A lower bound on the ³P energy of Nb³⁵⁺ from three moments of the distance between electrons

In Nb³⁵⁺, N = 6 electrons move around a fixed nucleus of charge Z = 41. In atomic units their nonrelativistic Hamiltonian is H = Σ h_i + Σ 1/r_ij, with h = −½∇² − Z/r and the second sum over the 15 pairs. We bound E, the lowest energy with total spin S = 1, orbital angular momentum L = 1 and even parity, in the continuum and not just in a basis set. H conserves those and the z components of S and L, so we fix them all. States and levels of H always mean those of this sector. Working is shown rounded, but the final bounds have been verified in interval arithmetic from the exact integrals. Bounds on E are rounded outwards, and the windows between them come from the printed numbers. Some other working uses unrounded values, so its last digits may not match, and a number printed as zero may only be small.

Shells and pairs
The levels of h are −Z²/2n², which is −840.5 for the K shell (1s) and −210.125 for the L shell (2s and 2p). Call everything orthogonal to them external, or X. There h ≥ −Z²/18 = −93.4. The lowest occupation of the shells is K²L⁴, with a one-electron energy of −(3/2)Z² = −2521.5. It has two ³P terms, from the configurations A = 1s² 2s² 2p² and B = 1s² 2p⁴.

The mean of any function of r₁₂ in a pair state is a combination of the direct and exchange radial integrals F^k and G^k of its k-th Legendre component. For Z = 1 these are:
integral | r₁₂ | 1/r₁₂ | 1/r₁₂²
F⁰(1s,1s) | 35/16 | 5/8 | 2/3
F⁰(1s,2s) | 1007/162 | 17/81 | 0.09007
G⁰(1s,2s) | −896/19683 | 16/729 | 512/10935
F⁰(1s,2p) | 2549/486 | 59/243 | 0.08833
G¹(1s,2p) | −896/2187 | 112/2187 | 256/3645
F⁰(2s,2s) | 2167/256 | 77/512 | 4/105
F⁰(2s,2p) | 2001/256 | 83/512 | 17/420
G¹(2s,2p) | −837/256 | 45/512 | 3/56
F⁰(2p,2p) | 1815/256 | 93/512 | 11/210
F²(2p,2p) | −165/256 | 45/512 | 2/21

They scale as 1/Z, Z and Z². Here are the pair states at Z = 41, with the mean number of pairs that the ³P terms have in each.
pair | number in A | number in B | integrals | ⟨r₁₂⟩ | ⟨1/r₁₂⟩ | ⟨1/r₁₂²⟩
1s² ¹S | 1 | 1 | F⁰ | 0.05335 | 25.62 | 1121
1s2s ¹S | 1 | 0 | F⁰ + G⁰ | 0.1505 | 9.505 | 230.1
1s2s ³S | 3 | 0 | F⁰ − G⁰ | 0.1527 | 7.705 | 72.70
1s2p ¹P° | 1 | 2 | F⁰ + (1/3)G¹ | 0.1246 | 10.65 | 187.8
1s2p ³P° | 3 | 6 | F⁰ − (1/3)G¹ | 0.1313 | 9.255 | 109.1
2s² ¹S | 1 | 0 | F⁰ | 0.2065 | 6.166 | 64.04
2s2p ¹P° | 1 | 0 | F⁰ + (1/3)G¹ | 0.1641 | 7.848 | 98.06
2s2p ³P° | 3 | 0 | F⁰ − (1/3)G¹ | 0.2172 | 5.445 | 38.02
2p² ¹S | 0 | 1/3 | F⁰ + (2/5)F² | 0.1666 | 8.889 | 152.1
2p² ³P | 1 | 4 | F⁰ − (1/5)F² | 0.1761 | 6.727 | 56.03
2p² ¹D | 0 | 5/3 | F⁰ + (1/25)F² | 0.1723 | 7.591 | 94.46
The pairs 2s² ¹S and 2p² ¹S have the same symmetry. The element between them, −G¹(2s,2p)/√3, is 0.04604 for r₁₂, −2.080 for 1/r₁₂ and −51.99 for 1/r₁₂². That is all that connects A and B, with a factor √3/3.

The upper bound
Summed over the pairs, the repulsion is 25.62 + 9.505 + 3·7.705 + 10.65 + 3·9.255 + 6.166 + 7.848 + 3·5.445 + 6.727 = 133.7 in A, likewise 145.0 in B, and −1.2 between them. The lower eigenvalue of that matrix is 133.6, so the hydrogenic state has the energy −2387.9. With Z − q in place of Z in its orbitals, it has −(3/2)(Z² − q²) + 3.259(Z − q). That is least at q = 1.09, and gives E ≤ −2389.6. Hydrogenic orbitals with the separate charges 40.7 for 1s, 39.4 for 2s and 38.5 for 2p, made orthogonal in order of n, give E ≤ −2390.5 from A alone.

A first lower bound
Bazley's inequality says that 1/r₁₂ ≥ Π(Π r₁₂ Π)⁻¹Π for any projector Π on pair states. For each pair we may choose Π according to where the other electrons are, since that commutes with everything that acts on the pair. Take Π to project on the KK, KL or LL pair states, whichever makes the number of K electrons 2. The resulting Hamiltonian conserves the occupation of the shells. With two K electrons, each pair within the K and L shells keeps a repulsion of 1/⟨r₁₂⟩. The exception is 2s² ¹S with 2p² ¹S, whose 2 × 2 matrix has to be inverted. That gives them 5.162 and 6.395, with −1.426 between them. All other pairs keep nothing.

In K²L⁴ the repulsion kept is 18.74 + 6.644 + 3·6.548 + 8.026 + 3·7.619 + 5.162 + 6.095 + 3·4.604 + 5.680 = 106.7 in A, likewise 115.0 in B, and −0.8 between them. The lower eigenvalue of that matrix is 106.6, which gives an energy of −2414.9. In K²L³X, the K and L electrons must have spin 1/2 or 3/2. Of such terms, 1s² 2s² 2p with 1s² 2p³ ²P° keeps the least repulsion, 18.74 + 6.644 + 3·6.548 + (1/2)·8.026 + (3/2)·7.619 + 5.162 + (1/2)·6.095 + (3/2)·4.604 = 75.6 in 1s² 2s² 2p, likewise 82.7 in 1s² 2p³, and −1.2 between them. The lower eigenvalue of that matrix is 75.4. In the same way, each other occupation that occurs in the sector has a floor under its energy.
occupation | one-electron energy ≥ | lowest term | repulsion kept | floor
K²L³X | −2404.8 | 1s² 2s² 2p with 1s² 2p³ ²P° | 75.4 | −2329.4
K²L²X² | −2288.0 | 1s² 2s² with 1s² 2p² ¹S | 49.9 | −2238.2
KL⁵ | −1891.1 | – | 0 | −1891.1
KL⁴X | −1774.4 | – | 0 | −1774.4
KL³X² | −1657.7 | – | 0 | −1657.7
L⁶ | −1260.8 | – | 0 | −1260.8
L⁵X | −1144.0 | – | 0 | −1144.0
L⁴X² | −1027.3 | – | 0 | −1027.3
Of the remaining occupations that symmetry doesn't rule out, K²LX³ has the lowest floor, −2139.4.
Every floor is higher, so E ≥ −2415.0.

Spending the spare energy
The other occupations have energy to spare, and we can trade it for more repulsion in the lowest one. Write V = 1/r₁₂, W = Π(Π r₁₂ Π)⁻¹Π and Q = 1 − Π. Bazley's inequality loses Δ = ΠVΠ − W. For any operator Y, expanding (1 − r₁₂Y)†V(1 − r₁₂Y) ≥ 0 gives V ≥ Y + Y† − Y†r₁₂Y. With Y = (1 − τ)W + τVΠ, that is V ≥ ΠVΠ − (1 − τ)²Δ + τ(QVΠ + ΠVQ). The last term takes the pair out of Π, and we remove it by completing a square with any κ > 0:
V ≥ ΠVΠ − (1 − τ)²Δ − τ²σ²/κ − κQ, where σ² = ΠV²Π − (ΠVΠ)².
The best τ is Δκ/(Δκ + σ²), which recovers τΔ. In return, a pair that is outside Π now attracts with strength κ. We use this only where the other electrons' shells are those of K²L⁴ less a pair in Π, with its own κ and τ for KK, KL and LL pairs, and keep Bazley's inequality elsewhere.

For example, 1s2p ³P° has Δ = 9.255 − 1/0.1313 = 1.64 and σ² = 109.1 − 9.255² = 23.5. For small κ a class of pairs recovers about κΔ²/σ². Summed over the pairs:
pairs | Δ | σ² | Δ²/σ² in A
KK | 6.88 | 464 | 0.10
KL | 13.9 in A, 15.1 in B | 324 in A, 289 in B | 0.59
LL | 6.33 in A, 8.00 in B, −0.378 between | 94.1 in A, 127 in B, −11.9 between | 0.43

Each other occupation pays for every pair whose removal leaves the same shells as removing a pair from K²L⁴. Its spare energy, the height of its floor above −2414.9, has to cover both that payment and the gain in the bound.
occupation | spare energy | payment
K²L³X | 85.6 | 2κ_KL + 3κ_LL
K²L²X² | 176.8 | κ_LL
KL⁵ | 523.8 | 5κ_KK + 10κ_KL
KL⁴X | 640.5 | κ_KK + 4κ_KL
KL³X² | 757.3 | κ_KL
L⁶ | 1154 | 15κ_KK
L⁵X | 1271 | 5κ_KK
L⁴X² | 1388 | κ_KK

The occupation with the least to spare for each payment is K²L³X. A unit of its spare energy buys at first 0.59/2 = 0.30 from KL pairs or 0.43/3 = 0.14 from LL pairs. It pays nothing for KK pairs, so only the other occupations limit κ_KK. We optimize the prices in several forms, to two digits, and note which occupation has the least left over.
form | κ_KK | κ_KL | κ_LL | least left over | gain
all equal | 15 | 15 | 15 | K²L³X | 9.8
only KK pairs | 76 | 0 | 0 | L⁶ | 3.6
only KK and KL pairs | 32 | 35 | 0 | KL⁵ | 10.5
only KK and LL pairs | 76 | 0 | 25 | K²L³X | 7.6
all free | 59 | 21 | 10 | K²L³X | 12.3

The proof
KK pairs: σ²/κ is 464/59 = 7.86, so take τ = 0.47 ≈ 6.88/(6.88 + 7.86). The loss is 0.53²·6.88 + 0.47²·7.86 = 3.67.
KL pairs: σ²/κ is 324/21 = 15.5, so take τ = 0.47 ≈ 13.9/(13.9 + 15.5). The loss is 0.53²·13.9 + 0.47²·15.5 = 7.31 in A, 7.28 in B.
LL pairs: σ²/κ is 94.1/10 = 9.41, so take τ = 0.40 ≈ 6.33/(6.33 + 9.41). The loss is 0.60²·6.33 + 0.40²·9.41 = 3.78 in A, 4.92 in B, −0.327 between.
So K²L⁴ keeps a repulsion of 119.0 in A, 129.1 in B and −0.9 between them, with the lower eigenvalue 118.9, for an energy of −2402.6. After paying, the lowest other floors are −2329.4 − 2·21 − 3·10 = −2401.4 for K²L³X, −1891.1 − 5·59 − 10·21 = −2396.1 for KL⁵ and −2238.2 − 10 = −2248.2 for K²L²X².

Result
−2402.6 ≤ E ≤ −2390.5. The window of 12.1 is 9.1% of the hydrogenic state's repulsion, where Bazley's inequality alone left 24.5.